A lower bound worked in full for H₂BCHNH, (4e, 4o)

The model geometry is Cs, with these bond lengths in Å: C–N 1.28; B–C 1.56; N–H1 1.03; C–H2 1.10; B–H3, B–H4 1.20. Angles: N–C–B 123°, H2–C–B 121°, H3–B–C 120°, H1–N–C 112°. Dihedrals: N–C–B–H3 88°, H1–N–C–B 0°, H2–C–B–H3 −92°. H is the Coulomb Hamiltonian of 4 electrons in the 4 natural orbitals of a ¹A′ CASSCF/cc-pVDZ solution, with 9 inner orbitals (8 a′, 1 a″) kept full.

Orbitals (Cs labels; main atomic weights):
1 (a′): σ(C–N); N 2p 53%, C 2p 33%
2 (a″): π(C–N); N 2p 56%, C 2p 42%
3 (a″): π*(C–N); C 2p 54%, N 2p 43%
4 (a′): σ*(C–N); C 2p 30%, N 2p 28%, C 2s 21%

With E_pq = Σ_σ a†_pσ a_qσ, and leaving out the constant energy of the nuclei and inner orbitals, H = Σ h_pq E_pq + ½ Σ (pq|rs)(E_pq E_rs − δ_qr E_ps). The integrals below, rounded to whole millihartrees (mEh), define this finite model, whose lower bounds say nothing about the continuum. Those not related to them by permutation symmetry are zero.
h₁₁ = −2591, h₂₂ = −1990, h₃₃ = −1687, h₄₄ = −1419, h₁₄ = 138, h₂₃ = 159
(11|11) = 749, (22|22) = 504, (33|33) = 558, (44|44) = 754, (11|22) = 548, (11|33) = 556, (11|44) = 726, (22|33) = 516, (22|44) = 557, (33|44) = 589
(12|12) = 47, (13|13) = 18, (14|14) = 174, (23|23) = 161, (24|24) = 31, (34|34) = 47
(11|14) = −55, (11|23) = −51, (12|13) = −1, (12|34) = 42, (13|24) = 23, (13|34) = 1, (14|22) = −42, (14|23) = 131, (14|33) = −32, (14|44) = −56, (22|23) = −55, (23|33) = −41, (23|44) = −47, (24|34) = 1

Enclose its lowest singlet energy E by a trial state and a certificate short enough to check.

Energy bounds are rounded outwards (lower ones down, upper ones up), and floors on eigenvalues and the certificate's constant are rounded down. Gaps come from the printed energies.

The determinant Φ with occupations |2200⟩ has E₀ = 2h₁₁ + 2h₂₂ + (11|11) + (22|22) + 4(11|22) − 2(12|12) = −5811. These orthogonal functions have its spin:
E₃₂²Φ/2, with coupling to Φ (23|23) = 161, lies −2h₂₂ + 2h₃₃ − (22|22) + (33|33) − 4(11|22) + 4(11|33) + 2(12|12) − 2(13|13) = 750 above it
E₃₂E₄₁Φ, with squared norm 4 and coupling to Φ −2(13|24) + 4(14|23) = 478
E₄₁²Φ/2, with coupling to Φ (14|14) = 174
E₃₁²E₄₂²Φ/4, with coupling to Φ 0
On Φ and these, H − E₀ has the lower triangle [0; 161, 750; 478, 440, 7518; 174, 0, 440, 2417; 0, 174, 478, 161, 3173]. The coefficients 1, −0.18, −0.05, −0.06, 0.02 give E ≤ −5811 − 65.6098/1.0464 ≤ −5873.70. Full CI, which is numerically exact, gives E ≤ −5876.292, so the correlation energy E₀ − E is 65.292 mEh.

On 4 electrons, H is a sum over pairs of K = (h + h′)/3 + v, where h and h′ act on the pair's two electrons and v is their repulsion. A singlet has on average 3 singlet and 3 triplet pairs. Each costs at least K's lowest eigenvalue for its spin (the D condition). The normalized pair 11 has 2×(−2591)/3 + 749 = −978.3, and 12 has (−2591 − 1990)/3 + 548 ± 47. Here are K's blocks, as rounded lower triangles, each with a floor on its eigenvalues that was proved by exact elimination.
Singlet 11, 14, 22, 23, 33, 44: [−978.3; −12.7, −436.7; 47.0, 0, −822.7; −1.4, 65.0, −2.8, −548.7; 18.0, 1.4, 161.0, 17.0, −566.7; 174.0, −14.1, 31.0, 1.4, 47.0, −192.0] ≥ −1024.8
Singlet 12, 13, 24, 34: [−932.0; 1.0, −852.0; 4.0, 173.0, −548.3; 154.0, 15.0, 7.0, −399.3] ≥ −973.7
Triplet 12, 13, 24, 34: [−1026.0; 3.0, −888.0; −4.0, −89.0, −610.3; −108.0, −13.0, 5.0, −493.3] ≥ −1047.1
Triplet 14, 23: [−784.7; 19.0, −870.7] ≥ −874.8
So E ≥ −3×1024.8 − 3×1047.1 = −6215.7, a gap of 520% of the correlation energy.

Holes give the Q condition. The full shell has the Fock elements F₁₁ = −2591 + 749 + 2×548 − 47 + 2×556 − 18 + 2×726 − 174 = 1579, F₂₂ = −1990 + 504 + 2×548 − 47 + 2×516 − 161 + 2×557 − 31 = 1517, F₃₃ = −1687 + 558 + 2×556 − 18 + 2×516 − 161 + 2×589 − 47 = 1967, F₄₄ = −1419 + 754 + 2×726 − 174 + 2×557 − 31 + 2×589 − 47 = 2827, F₁₄ = −122 and F₂₃ = −133, and the energy tr(h + F) = 203. Its 4 holes have −F for h and the same repulsion, and form 3 singlet and 3 triplet pairs.
Singlet 11, 14, 22, 23, 33, 44: [−303.7; −20.3, −568.7; 47.0, 0, −507.3; −1.4, 65.0, −15.1, −484.3; 18.0, 1.4, 161.0, 4.7, −753.3; 174.0, −21.7, 31.0, 1.4, 47.0, −1130.7] ≥ −1170.8
Singlet 12, 13, 24, 34: [−437.0; −7.7, −608.0; −1.3, 173.0, −860.0; 154.0, 9.7, −1.7, −962.0] ≥ −1004.8
Triplet 12, 13, 24, 34: [−531.0; −5.7, −644.0; 1.3, −89.0, −922.0; −108.0, −7.7, −3.7, −1056.0] ≥ −1077.8
Triplet 14, 23: [−916.7; 19.0, −806.3] ≥ −919.9
So E ≥ 203 − 3×1170.8 − 3×1077.8 = −6542.8, a gap of 1021%.

Subtracting squares first does better. Let γ_pq = ⟨E_pq⟩ and Γ_pq,rs = Σ_στ ⟨a†_pσ a†_qτ a_sτ a_rσ⟩ = Γ_qp,sr = Γ_rs,pq in a real state, so that ⟨H⟩ = Σ h_pq γ_pq + ½ Σ (pr|qs) Γ_pq,rs. ‖B‖² is ⟨B†B⟩ summed over any spin components, P†_pq = a†_p↑a†_q↓ + a†_q↑a†_p↓ (one term if p = q), T†_pq creates a normalized triplet pair, and σ_pq = a†_p σ a_q with Pauli's matrices.
s₁ = ‖T†₁₄‖² = 3 − 1.5γ₁₁ − 1.5γ₄₄ + 0.5Γ₁₄,₁₄ − 0.5Γ₁₄,₄₁
s₂ = ‖E₁₄ + 0.37E₂₃ + 0.17E₃₂ + 0.1E₄₁‖² = 0.01γ₁₁ + 0.0289γ₂₂ + 0.1369γ₃₃ + γ₄₄ + 1.01Γ₁₄,₄₁ + 0.1658Γ₂₃,₃₂ + 0.2Γ₁₁,₄₄ + 0.414Γ₁₂,₄₃ + 0.774Γ₁₃,₄₂ + 0.1258Γ₂₂,₃₃
s₃ = ‖P†₁₁ + 0.82P†₂₂ + 0.15P†₃₃ + 0.1P†₄₄‖² = 1.7049 − γ₁₁ − 0.6724γ₂₂ − 0.0225γ₃₃ − 0.01γ₄₄ + 0.5Γ₁₁,₁₁ + 0.3362Γ₂₂,₂₂ + 0.01125Γ₃₃,₃₃ + 0.005Γ₄₄,₄₄ + 0.82Γ₁₁,₂₂ + 0.15Γ₁₁,₃₃ + 0.1Γ₁₁,₄₄ + 0.123Γ₂₂,₃₃ + 0.082Γ₂₂,₄₄ + 0.015Γ₃₃,₄₄
s₄ = ‖E₁₂ + 0.96E₃₄ + 0.54E₂₁ + 0.49E₄₃‖² = 0.2916γ₁₁ + γ₂₂ + 0.2401γ₃₃ + 0.9216γ₄₄ + 1.2916Γ₁₂,₂₁ + 1.1617Γ₃₄,₄₃ + 1.08Γ₁₁,₂₂ + 2.0168Γ₁₃,₂₄ + 2.4492Γ₁₄,₂₃ + 0.9408Γ₃₃,₄₄
s₅ = ‖σ₁₄ + 0.36σ₂₃ − 0.11σ₃₂ − 0.08σ₄₁‖² = 0.0192γ₁₁ + 0.0363γ₂₂ + 0.3888γ₃₃ + 3γ₄₄ − 2.0128Γ₁₄,₁₄ − 1.0064Γ₁₄,₄₁ − 0.2834Γ₂₃,₂₃ − 0.1417Γ₂₃,₃₂ + 0.48Γ₁₁,₄₄ + 0.5552Γ₁₂,₃₄ + 0.2776Γ₁₂,₄₃ − 1.4752Γ₁₃,₂₄ − 0.7376Γ₁₃,₄₂ + 0.2376Γ₂₂,₃₃
s₆ = ‖P†₂₃ − 0.64P†₂₂‖² = 2.4096 − 1.4096γ₂₂ − γ₃₃ + 1.28γ₂₃ + 0.2048Γ₂₂,₂₂ + Γ₂₃,₂₃ + Γ₂₃,₃₂ − 1.28Γ₂₂,₂₃
s₇ = ‖E₃₄ − 0.95E₁₂ − 0.65E₄₃ + 0.58E₂₁‖² = 0.3364γ₁₁ + 0.9025γ₂₂ + 0.4225γ₃₃ + γ₄₄ + 1.2389Γ₁₂,₂₁ + 1.4225Γ₃₄,₄₃ − 1.102Γ₁₁,₂₂ + 2.395Γ₁₃,₂₄ − 2.654Γ₁₄,₂₃ − 1.3Γ₃₃,₄₄
s₈ = ‖P†₁₁ − 0.11P†₁₄ + 0.08P†₄₄‖² = 1.0306 − 1.0121γ₁₁ − 0.0185γ₄₄ + 0.2376γ₁₄ + 0.5Γ₁₁,₁₁ + 0.0121Γ₁₄,₁₄ + 0.0121Γ₁₄,₄₁ + 0.0032Γ₄₄,₄₄ − 0.22Γ₁₁,₁₄ + 0.08Γ₁₁,₄₄ − 0.0176Γ₁₄,₄₄
s₉ = ‖E₂₃ − 0.4E₁₄ + 0.14E₃₂ + 0.07E₄₁‖² = 0.0049γ₁₁ + 0.0196γ₂₂ + γ₃₃ + 0.16γ₄₄ + 0.1649Γ₁₄,₄₁ + 1.0196Γ₂₃,₃₂ − 0.056Γ₁₁,₄₄ + 0.028Γ₁₂,₄₃ − 0.7804Γ₁₃,₄₂ + 0.28Γ₂₂,₃₃
s₁₀ = ‖E₂₄ + 0.84E₁₃‖² = 0.7056γ₃₃ + γ₄₄ + 0.7056Γ₁₃,₃₁ + Γ₂₄,₄₂ + 1.68Γ₁₄,₃₂

In ⟨H⟩ − 159.6s₁ − 555s₂ − 85s₃ − 29s₄ − 79s₅ − 11.4s₆ − 50s₇ − 108.8s₈ − 123s₉ − 99.2s₁₀, these coefficients change:
constant: −3×159.6 − 1.7049×85 − 2.4096×11.4 − 1.0306×108.8 ≥ −763.32
γ₁₁: −2591 + 1.5×159.6 − 0.01×555 + 85 − 0.2916×29 − 0.0192×79 − 0.3364×50 + 1.0121×108.8 − 0.0049×123 ≈ −2189.43
γ₂₂: −1990 − 0.0289×555 + 0.6724×85 − 29 − 0.0363×79 + 1.4096×11.4 − 0.9025×50 − 0.0196×123 ≈ −2012.22
γ₃₃: −1687 − 0.1369×555 + 0.0225×85 − 0.2401×29 − 0.3888×79 + 11.4 − 0.4225×50 − 123 − 0.7056×99.2 ≈ −2001.47
γ₄₄: −1419 + 1.5×159.6 − 555 + 0.01×85 − 0.9216×29 − 3×79 − 50 + 0.0185×108.8 − 0.16×123 − 99.2 ≈ −2164.34
γ₁₄: 276 − 0.2376×108.8 ≈ 250.15
γ₂₃: 318 − 1.28×11.4 ≈ 303.41
Γ₁₁,₁₁: 374.5 − 0.5×85 − 0.5×108.8 = 277.6
Γ₁₂,₂₁: 47 − 1.2916×29 − 1.2389×50 ≈ −52.4
Γ₁₃,₃₁: 18 − 0.7056×99.2 ≈ −52
Γ₁₄,₁₄: 726 − 0.5×159.6 + 2.0128×79 − 0.0121×108.8 ≈ 803.89
Γ₁₄,₄₁: 174 + 0.5×159.6 − 1.01×555 + 1.0064×79 − 0.0121×108.8 − 0.1649×123 ≈ −248.84
Γ₂₂,₂₂: 252 − 0.3362×85 − 0.2048×11.4 ≈ 221.09
Γ₂₃,₂₃: 516 + 0.2834×79 − 11.4 ≈ 526.99
Γ₂₃,₃₂: 161 − 0.1658×555 + 0.1417×79 − 11.4 − 1.0196×123 ≈ −56.64
Γ₂₄,₄₂: 31 − 99.2 = −68.2
Γ₃₃,₃₃: 279 − 0.01125×85 ≈ 278.04
Γ₃₄,₄₃: 47 − 1.1617×29 − 1.4225×50 ≈ −57.81
Γ₄₄,₄₄: 377 − 0.005×85 − 0.0032×108.8 ≈ 376.23
Γ₁₁,₁₄: −110 + 0.22×108.8 ≈ −86.06
Γ₁₁,₂₂: 47 − 0.82×85 − 1.08×29 + 1.102×50 = 1.08
Γ₁₁,₃₃: 18 − 0.15×85 = 5.25
Γ₁₁,₄₄: 174 − 0.2×555 − 0.1×85 − 0.48×79 − 0.08×108.8 + 0.056×123 ≈ 14.76
Γ₁₂,₃₄: 46 − 0.5552×79 ≈ 2.14
Γ₁₂,₄₃: 262 − 0.414×555 − 0.2776×79 − 0.028×123 ≈ 6.86
Γ₁₃,₂₄: 84 − 2.0168×29 + 1.4752×79 − 2.395×50 ≈ 22.3
Γ₁₃,₄₂: 262 − 0.774×555 + 0.7376×79 + 0.7804×123 ≈ −13.31
Γ₁₄,₂₃: 84 − 2.4492×29 + 2.654×50 ≈ 145.67
Γ₁₄,₃₂: 46 − 1.68×99.2 ≈ −120.66
Γ₁₄,₄₄: −112 + 0.0176×108.8 ≈ −110.09
Γ₂₂,₂₃: −110 + 1.28×11.4 ≈ −95.41
Γ₂₂,₃₃: 161 − 0.1258×555 − 0.123×85 − 0.2376×79 − 0.28×123 ≈ 27.52
Γ₂₂,₄₄: 31 − 0.082×85 = 24.03
Γ₃₃,₄₄: 47 − 0.015×85 − 0.9408×29 + 1.3×50 ≈ 83.44
Sharing each, unrounded, among its equal moments gives new integrals, and a new K.
Singlet 11, 14, 22, 23, 33, 44: [−904.42; −1.90, −896.21; 1.08, 0, −899.30; −1.41, 12.51, 4.05, −867.54; 5.25, 1.41, 27.52, 13.53, −778.22; 14.76, −18.88, 24.03, 1.41, 83.44, −690.44] ≥ −905.93
Singlet 12, 13, 24, 34: [−904.95; −1.43, −892.96; −0.31, 4.50, −903.39; 4.50, 10.69, 4.57, −857.42] ≥ −905.93
Triplet 12, 13, 24, 34: [−800.15; 0.57, −788.97; 0.31, 17.81, −766.99; −2.36, −8.69, 2.57, −741.79] ≥ −800.26
Triplet 14, 23: [−398.52; 133.16, −754.27] ≥ −798.60
So E ≥ −763.32 − 3×905.93 − 3×800.26 = −5881.89, a gap of 8.6%, and with the short trial state −5881.89 ≤ E ≤ −5873.70.

What each square buys, with the weights optimized afresh each time:
square | E ≥ with those up to it | E ≥ with all but it
s₁ | −6115 | −6002.7
s₂ | −6019.5 | −6025.5
s₃ | −5945.7 | −5889.9
s₄ | −5921.2 | −5910.1
s₅ | −5901.3 | −5901.8
s₆ | −5897.8 | −5884.3
s₇ | −5894.9 | −5888.9
s₈ | −5891.6 | −5891.5
s₉ | −5887.1 | −5889.6
s₁₀ | −5881.0 | −5887.1

A semidefinite program over all squares of aa, a†a† and a†a (DQG) certifies −5877.802 (a gap of 2.3%, in 0.02 s). Adding T1 and T2′, the sums of two squares of cubic operators whose three-electron terms cancel, gives −5876.314 (a gap of 0.034%, in 0.04 s).